Bosons with frustrated hopping on the sawtooth chain at filling 1/4

Each site of the infinite sawtooth chain (a base chain of A sites, with a tip B joined to both ends of each base bond) holds any number of bosons, n = b†b. An A site (1/2 of all) has 2 tip bonds and 2 base bonds, and a B site has 2 tip bonds.
H = Σ_tip K_ij + 2 Σ_base K_ij + Σ u_i, with K_ij = b_i†b_j + h.c. and u = 4n(n − 1).
Bound e, the lowest energy per site at mean density ⟨n⟩ = 1/4.

Bounds and percentage ranges are rounded outwards (lower ends down, upper ends up). Gaps and other percentages come from the printed numbers.

Anderson's bound writes H as a sum of overlapping cluster Hamiltonians h, each at least its lowest level. A chemical potential handles the density: replacing u by v = u + 3.5n shifts e by 0.875. Each h conserves N = Σ n, so small N can be diagonalized (levels at or near the minimum are rounded down, to certified floors). For the tail of large N, h is bounded by a sum of one-site floors, since ±K_ij ≤ n_i + n_j.
A tip bond, from A to B, has h = K₁₂ + (1/6)v₁ + ½v₂. On |0, 2⟩, |1, 1⟩, |2, 0⟩ it is [15/2, √2, 0; √2, 7/3, √2; 0, √2, 5/2]. For N = 0…2 the lowest levels are 0, 0.009, 0.833. For whole n the floor is (2/3)n² − (13/12)n ≥ 0.7n − 67/60 on A and 2n² − 1.25n ≥ 0.7n on B, so h ≥ 0.7N − 67/60, which is at least 0.2833 from N = 2 on.
A base bond has h = 2K₁₂ + (1/3)(v₁ + v₂). On |0, 2⟩, |1, 1⟩, |2, 0⟩ it is [5, 2√2, 0; 2√2, 7/3, 2√2; 0, 2√2, 5]. For N = 0…2 the lowest levels are 0, −0.8334, −0.55. For whole n the floor is (4/3)n² − (13/6)n ≥ 2n − 3 on each end, so h ≥ 2N − 6, which is at least 0 from N = 3 on.
So e ≥ −0.875 + 0 + 1/2 × (−0.8334) ≥ −1.292.

For the star of bonds around an A site, let h be 0.59u + 2.24n at the centre, plus the mean of u + 3.5n + 2K over its 2 tip neighbours, plus the mean of 0.41u + 1.26n + 2K over its 2 base neighbours. For N = 0…5 the lowest levels are 0, −0.473, −0.4721, −0.041, 0.844, 2.161. For whole n the floor is 2.36n² − 4.12n ≥ 1.2n − 2.96 on the centre, 2n² − 1.25n ≥ 1.2n − 0.45 on each of 2 tips and 0.82n² − 1.19n ≥ 1.2n − 1.57 on each of 2 tips, so h ≥ 1.2N − 7, which is at least 0.2 from N = 6 on. The stars add up to H with u replaced by u + 3.5n, so e ≥ −0.875 + 1/2 × (−0.473) ≥ −1.112.

Trial states bound e from above. The best Gutzwiller product of one-site states that was found has probabilities P(0), P(1), … ≈ 0.537, 0.427, 0.035, 0.001, <0.001, … with |⟨b⟩| = 0.66 on A, and n = 0 on B; its phases are optimized over a 4-site cell. From its unrounded amplitudes, on-site energy 0.1502 and hopping −0.8751 give e ≤ −0.724. Products of clusters of 2 and 1 sites, holding 1/2 of the base bonds, give −0.748. Matrix-product states of bond dimension 2, 4, 8 and 12 give −0.800, −0.810, −0.811 and −0.812.

In the table, a cluster's bonds first have equal weights within a class, each with its share of its ends. Then each u, n and bond gets its own weight. The chemical potential is optimized for every entry. Sectors up to the listed N (lower for a row's smaller clusters) are certified one by one. A star's rim is the bonds among its tips. An asterisk means that the tail's floor is reached, so a higher N could do better. Gaps from the reweighted bounds to −0.812 are relative to T = 0.899, the size of the hopping energy in the matrix-product state.
clusters | sites | N ≤ | states in the largest sector | e ≥ (equal) | e ≥ (reweighted) | gap | seconds
bonds | 2, 2 | 24 | 25 | −1.289 | −1.208 | 44% | 0.3
pairs of adjacent bonds of one class | 3, 3, 3 | 10 | 66 | −1.211 | −1.151* | 38% | 0.8
triangles | 3 | 5 | 21 | −1.001 | −1.001 | 21% | 0.04
stars | 5, 3 | 8 | 495 | −1.148 | −1.112 | 33% | 0.6
stars with their rims | 5, 3 | 8 | 495 | −0.912 | −0.868 | 6.2% | 0.7

Once averaged over the lattice's symmetries, a state has the same ⟨n⟩, ⟨u⟩ and ⟨K⟩ throughout each class, and reweighting exploits that. The optimum of the equally weighted stars with their rims has these uncertified averages (leaving out a cluster whose bonds' best weights are nearly 0, where any missing share lies):
part | averages | its best share of the class's u or K
α: 1 A site of degree 4 | ⟨n⟩ = 0.50, ⟨u⟩ = 0.16 | 0.53
β: 2 B sites of degree 2 | ⟨n⟩ = 0.003, ⟨u⟩ = 0.0003 | 0.71
γ: 2 A sites of degree 2 | ⟨n⟩ = 0.49, ⟨u⟩ = 0.13 | 0.47
2 tip bonds α–β | ⟨K⟩ = −0.01 | 0.51
2 base bonds α–γ | ⟨K⟩ = −0.93 | 1.00
2 tip bonds β–γ | ⟨K⟩ = −0.02 | 0.49
After reweighting, ⟨u⟩ = 0.15 on A sites, ⟨u⟩ = 0.0004 on B sites, ⟨K⟩ = −0.01 on tip bonds and ⟨K⟩ = −0.93 on base bonds. Leaving the weights of n, of u or of the bonds unoptimized gives −0.885, −0.897 or −0.896. With all weights free, also making equivalent sites agree on every P(n) up to n = 4 gives −0.867. Thus −0.867 ≤ e ≤ −0.812, and the Gutzwiller bound is too high by 9.7% to 16% of T.

With the hopping scaled by s, using reweighted stars with their rims:
s | e ≥ | Gutzwiller e ≤ | its largest |⟨b⟩|
1/4 | −0.197 | −0.141 | 0.56
1/2 | −0.410 | −0.314 | 0.61
3/4 | −0.635 | −0.511 | 0.64
5/4 | −1.105 | −0.947 | 0.67
3/2 | −1.345 | −1.177 | 0.68
2 | −1.831 | −1.647 | 0.69
As e is concave in s, the true hopping energy at s = 1 is at least (−1.831 + 0.812)/1 = −1.019 and at most (−0.812 + 0.197)/0.75 = −0.82.